Delsarte–Yudin bounds for 84 axes on ℝP¹¹ with the Yukawa repulsion exp(−4r)/r

N = 84 undirected axes in ℝ¹² act as classical particles. Two at an angle θ have the distance r = sin θ. The energy E sums exp(−4r)/r over all 3486 pairs, and E₀ is its minimum.

Bounds are rounded outwards (lower ones down, upper ones up). Gaps come from the printed bounds, and shares of the gap are rounded so that they add up.

Write exp(−4r)/r as f(t), with t = cos²θ. The zonal polynomials of ℝP¹¹ are P₁ = (12t − 1)/11, P₂ = (224t² − 84t + 3)/143, P₃ = (384t³ − 288t² + 48t − 1)/143, P₄ = (12672t⁴ − 14784t³ + 5040t² − 504t + 7)/2431, … By the addition theorem, each structure factor S_k = 1 + (1/42) Σ_pairs P_k(t) is a sum of squares. For h = Σ c_k P_k,
E = 3528 c₀ − 42 h(1) + Σ_pairs (f − h) + 42 Σ_(k≥1) c_k S_k,
so E₀ ≥ 3528 c₀ − 42 h(1) if h ≤ f and c₁, c₂, … ≥ 0.

Where should h touch f? The uniform moments are ⟨t^j⟩ = 1/12, 1/56, 5/896, … If S₁ to S_m vanished, a particle's 83 partners would have Σ t^j = 84⟨t^j⟩ − 1 = 6, 1/2, −17/32, … up to j = m. Rule m, the Gauss or Radau quadrature for these sums, puts w partners at each root t of a polynomial. As f's derivatives are nonnegative, its Hermite interpolant there is an h ≤ f. Each has c_k ≥ 0, and proves E₀ ≥ 42 Σ w f. The last column is the rule's own 1 + Σ w P_(m+1)(t), which no real configuration can make negative. All entries are calculated from the unrounded t and w.
m | polynomial | t (w) | f(t) | lower bound | S_(m+1)
1 | 83t − 6 | 0.072 (83) | 0.02203 | 76.808 | −0.10
2 | t(12t − 1) | 0 (11), 1/12 (72) | 0.01832, 0.02268 | 77.050 | 1.5
At m = 3, 16t² + 137t − 10 has a root outside (0, 1). Rule 2 has S₄ = 0.80, S₅ = 1.0, S₆ = 1.0, S₇ = 0.97, S₈ = 1.0, and nothing negative up to k = 14, so by duality those degrees add nothing.

For an explicit h of degree 2, round the nodes to 0, 0.1, 0.1 (doubled where h is tangent). Calculated unrounded and shown to 6 decimals, f's divided differences are
order 0: 0.018316, 0.023705, 0.023705
order 1: 0.053897, 0.063145
order 2: 0.092475
h = 0.018316 + 0.053897t + 0.092475t(t − 0.1)
= 0.018316 + 0.04465t + 0.092475t²
= 0.023688 + 0.072717 P₁ + 0.059035 P₂.
Here f − h = t(t − 0.1)² f⁽³⁾(ξ)/6 ≥ 0, h(1) = 0.15544 and E₀ ≥ 77.04.

The best of 1000 numerical descents has, numerically, 6 kinds of site (32 + 16 + 16 + 8 + 8 + 4), with t from 0 to 0.158. Its verified energy gives 77.050 ≤ E₀ ≤ 77.247. Random positions average 84.938, so the correlation energy (the amount that the upper bound saves) is 7.691. Relative to the correlation energy, the gap is 5.7% at degree 1 and 2.6% at 2.

Of the remaining gap of 0.197, Σ (f − h) supplies 10.6% (all shares are uncertified, and from unrounded values). Here the trial's pairs are assigned to the relaxed optimum's nearest shell in t:
r | partners, relaxed | partners, trial | share of gap
0.957 | 72.0 | 68.38 | 9.5%
1.000 | 11.0 | 14.62 | 1.1%
The S_k supply 89.4%. Forbidding P_k at degree 2 adds the last column to the relative gap. A 0 means zero within the solvers' tolerance.
k | c_k | relaxed S_k | trial S_k | share of gap | loss
1 | 0.0716 | 0 | 0.0025 | 3.9% | 172%
2 | 0.0564 | 0 | 0.070 | 85.5% | 3.1%

No slack term can exceed the gap, so a ground state has every r ≥ 0.48 (by interval bounds on the last f − h; the trial's least is 0.918) and S₁ ≤ 0.197/(42c₁) ≤ 0.066.